Stability against breakup of t d p̄ K⁻ π⁻

Five point charges move in continuous three-dimensional space, with H = Σ pᵢ²/2mᵢ + Σᵢ<ⱼ qᵢqⱼ/rᵢⱼ and ħ = 1. Particles 1 to 5 are t, d, p̄, K⁻, π⁻, with charges +1, +1, −1, −1, −1 and masses 26.58, 17.75, 8.88, 4.672, 1.321 in muon masses, so that energies are in muonic hartree. Only Coulomb forces act, and nothing decays. E is the bottom of the spectrum, at zero total momentum. Labels such as 13 name groups of particles. Is there a bound state, and by how much?

All bounds are rounded outwards (lower ones down, upper ones up). Percentages come from the printed numbers and, except the first trial function's, are rounded down.

By the HVZ theorem the continuum starts at the lowest breakup into two fragments. A trial energy proves binding only against lower bounds on those. A fragment with no attraction counts as 0, and a pair with attraction −g/r and ν = 1/mᵢ + 1/mⱼ has −g²/(2ν). Triples are bounded below by a verified local energy (Barta) or by their pairs, and quadruples by a splitting into triples. Upper bounds come from Gaussians or from their own breakups. Rounded outwards:
13 (t p̄): g = 1, ν = 1/26.58 + 1/8.88, energy [−3.3282, −3.3281]
14 (t K⁻): g = 1, ν = 1/26.58 + 1/4.672, energy [−1.9868, −1.9867]
15 (t π⁻): g = 1, ν = 1/26.58 + 1/1.321, energy [−0.6293, −0.6292]
23 (d p̄): g = 1, ν = 1/17.75 + 1/8.88, energy [−2.9595, −2.9594]
24 (d K⁻): g = 1, ν = 1/17.75 + 1/4.672, energy [−1.8493, −1.8492]
25 (d π⁻): g = 1, ν = 1/17.75 + 1/1.321, energy [−0.6148, −0.6147]
123 (t d p̄): [−3.4070, −3.3846], at least 1.6% below its pair 13
124 (t d K⁻): [−2.0868, −2.0782], at least 4.6% below its pair 14
125 (t d π⁻): [−0.6979, −0.6962], at least 10% below its pair 15
134 (t p̄ K⁻): [−3.3337, −3.3281], not shown to be below its pair 13
135 (t p̄ π⁻): [−3.3341, −3.3281], not shown to be below its pair 13
145 (t K⁻ π⁻): [−1.9897, −1.9867], not shown to be below its pair 14
234 (d p̄ K⁻): [−2.9650, −2.9594], not shown to be below its pair 23
235 (d p̄ π⁻): [−2.9647, −2.9594], not shown to be below its pair 23
245 (d K⁻ π⁻): [−1.8520, −1.8492], not shown to be below its pair 24
1234 (t d p̄ K⁻): [−6.0701, −5.3103]
1235 (t d p̄ π⁻): [−4.4320, −4.0110]
1245 (t d K⁻ π⁻): [−3.1195, −2.7144]
1345 (t p̄ K⁻ π⁻): [−3.3332, −3.3281]
2345 (d p̄ K⁻ π⁻): [−2.9650, −2.9594]

The breakups are:
fragments | their charges | energy
1234 + 5 | 0, −1 | [−6.0701, −5.3103]
245 + 13 | −1, 0 | [−5.1802, −5.1773]
135 + 24 | −1, 0 | [−5.1834, −5.1773]
235 + 14 | −1, 0 | [−4.9515, −4.9461]
145 + 23 | −1, 0 | [−4.9492, −4.9461]
1235 + 4 | 0, −1 | [−4.4320, −4.0110]
134 + 25 | −1, 0 | [−3.9485, −3.9428]
234 + 15 | −1, 0 | [−3.5943, −3.5886]
123 + 45 | +1, −2 | [−3.4070, −3.3846]
1345 + 2 | −2, +1 | [−3.3332, −3.3281]
2345 + 1 | −2, +1 | [−2.9650, −2.9594]
1245 + 3 | 0, −1 | [−3.1195, −2.7144]
124 + 35 | +1, −2 | [−2.0868, −2.0782]
125 + 34 | +1, −2 | [−0.6979, −0.6962]
345 + 12 | −3, +2 | 0
The lowest is 1234 + 5.

A first trial function is exp(−Σ aᵢⱼrᵢⱼ²), with a₁₃ = 13, a₁₄ = 0.030, a₁₅ = 0.0030, a₂₃ = 0.067, a₂₄ = 3.8, a₂₅ = 0.0029 and the rest zero. Its kinetic energy is (3/2)Σaν ≈ (3/2)(13 × 0.1502 + 0.030 × 0.2517 + 0.0030 × 0.7946 + 0.067 × 0.1690 + 3.8 × 0.2704 + 0.0029 × 0.8133) ≈ 4.51. Each ⟨1/r⟩ is √(8/(πΩ)), where Ω is the pair's resistance in a network of conductances aᵢⱼ: Ω₁₂ = 10.21, Ω₁₃ = 0.07680, Ω₁₄ = 10.32, Ω₁₅ = 172.0, Ω₂₃ = 10.19, Ω₂₄ = 0.2617, Ω₂₅ = 172.1, Ω₃₄ = 10.29, Ω₃₅ = 172.0, Ω₄₅ = 172.3. The potential energy is 0.4994 − 5.758 − 0.4967 − 0.1217 − 0.4999 − 3.119 − 0.1216 + 0.4975 + 0.1217 + 0.1216 ≈ −8.88. The total, about −4.37, is 28% short of −6.0701.

Sums of such Gaussians, with every aᵢⱼ locally optimized as a random search adds terms, under a growing cap on their widths, give in ball arithmetic the upper bounds U. Margins are relative, and rounded down.
Gaussians | U | margin below −6.0701 | below −5.3103 (no proof) | seconds
1 | −4.38 | −27.9% | −17.6% | 0.2
4 | −5.07 | −16.5% | −4.53% | 0.9
12 | −5.16 | −15.0% | −2.84% | 2.6
35 | −5.1763 | −14.8% | −2.53% | 5.5
100 | −5.2971 | −12.8% | −0.249% | 12
300 | −5.3124 | −12.5% | 0.0395% | 46

The best U is 0.0021 below the fragments' own upper bound, but two upper bounds prove nothing. Binding stays unproved until 1234 + 5 can be shown to lie above −5.3124. A separate splitting of H into triples gives E ≥ −6.885, so the binding energy is at most 1.58.

In the last trial state (⟨1/r⟩ is rounded so as to raise the energy, and ⟨r⟩ is uncertified):
pairs | qᵢqⱼ | ⟨1/r⟩ | ⟨r⟩ | ⟨r⟩ of the pair alone
12 | +1 | 2.4418 | 0.527 | –
13 | −1 | 5.4105 | 0.301 | 0.225
14 | −1 | 2.8410 | 0.542 | 0.377
15 | −1 | 0.010897 | 117 | 1.19
23 | −1 | 3.7215 | 0.455 | 0.253
24 | −1 | 3.2695 | 0.455 | 0.406
25 | −1 | 0.010897 | 117 | 1.22
34 | +1 | 2.1759 | 0.613 | –
35 | +1 | 0.010898 | 117 | –
45 | +1 | 0.010898 | 117 | –